Energy bounds for the spin-3/2 XX chain with period-doubling bonds

An infinite chain has spins Sₙ of length 3/2 (ħ = 1). A bond of type A adds SˣₙSˣₙ₊₁ + SʸₙSʸₙ₊₁ to H, and one of type B adds 0.25 (SˣₙSˣₙ₊₁ + SʸₙSʸₙ₊₁). The letters are those of the infinite word that A → AB, B → AA generates. Bound the ground-state energy per site, e.

Bounds are rounded outwards (lower ones down, upper ones up). Gaps come from the printed bounds.

The word begins ABAAABABABAAABAAABAAABAB. The letter counts transform by [[1, 2], [1, 0]], with leading eigenvalue 2, so A and B have frequencies 2/3 and 1/3. Counting longer words in the substituted ones gives theirs likewise. Share each term equally among the windows of three spins that hold it. H is the sum of the windows' operators, so e is at least the mean of their lowest levels.

bonds | frequency | operator | lowest level
AA | 1/3 | 0.5 (Sˣ₁Sˣ₂ + Sʸ₁Sʸ₂) + 0.5 (Sˣ₂Sˣ₃ + Sʸ₂Sʸ₃) | −2.5443
AB | 1/3 | 0.5 (Sˣ₁Sˣ₂ + Sʸ₁Sʸ₂) + 0.125 (Sˣ₂Sˣ₃ + Sʸ₂Sʸ₃) | −1.6181
BA | 1/3 | 0.125 (Sˣ₁Sˣ₂ + Sʸ₁Sʸ₂) + 0.5 (Sˣ₂Sˣ₃ + Sʸ₂Sʸ₃) | −1.6181

So e ≥ −1.9269.

On four spins equal shares give −1.9115. Shares may depend on the word, if they still add up along the chain. These optimized and rounded ones do better:

bonds | frequency | operator | lowest level
AAA | 1/6 | 0.3 (Sˣ₁Sˣ₂ + Sʸ₁Sʸ₂) + 0.4 (Sˣ₂Sˣ₃ + Sʸ₂Sʸ₃) + 0.3 (Sˣ₃Sˣ₄ + Sʸ₃Sʸ₄) | −2.50695
AAB | 1/6 | 0.3 (Sˣ₁Sˣ₂ + Sʸ₁Sʸ₂) + 0.7 (Sˣ₂Sˣ₃ + Sʸ₂Sʸ₃) + 0.15 (Sˣ₃Sˣ₄ + Sʸ₃Sʸ₄) | −2.88665
ABA | 1/3 | 0 | 0
BAA | 1/6 | 0.1 (Sˣ₁Sˣ₂ + Sʸ₁Sʸ₂) + 0.7 (Sˣ₂Sˣ₃ + Sʸ₂Sʸ₃) + 0.3 (Sˣ₃Sˣ₄ + Sʸ₃Sʸ₄) | −2.76912
BAB | 1/6 | 0.1 (Sˣ₁Sˣ₂ + Sʸ₁Sʸ₂) + Sˣ₂Sˣ₃ + Sʸ₂Sʸ₃ + 0.15 (Sˣ₃Sˣ₄ + Sʸ₃Sʸ₄) | −3.20252

So e ≥ −1.8943.

From above, cut the chain into blocks in symmetrized ground states, so that cut bonds average to zero. For example, open blocks have ground energies −2.803 for A, −0.701 for B, −7.553 for AAA, −5.646 for AAB, −5.892 for ABA and −3.777 for BAB. Optimized cuts give e ≤ −1.401 for blocks of up to 2 spins, −1.749 for 4, −1.771 for 6 and −1.793 for 8. With up to six, the main blocks are ABAAA (38% of the spins), AAABA (37%) and AAA (17%). After 10 substitutions A and B become blocks of 1024 and 1024 spins that tile the chain with the frequencies of A and B. On them, matrix-product states of bond dimension 16 have energies of at most −1884.51 and −1884.51, so the mean energy over the mean length gives e ≤ −1.840.

In the optimized lower bounds below, each window may pass to the next any operator on their common spins, which can beat the shares printed above. A gap is the distance to −1.840, as a fraction of |e| ≈ 1.840.

spins | words | equal shares | gap | optimized | gap | time
3 | 3 | −1.9269 | 4.7% | −1.921 | 4.4% | 0.5 s
4 | 5 | −1.9115 | 3.9% | −1.890 | 2.7% | 2 s

Hence −1.890 ≤ e ≤ −1.840. The lower bound comes from the optimized windows of four spins in this table, by a separate certificate that is not printed.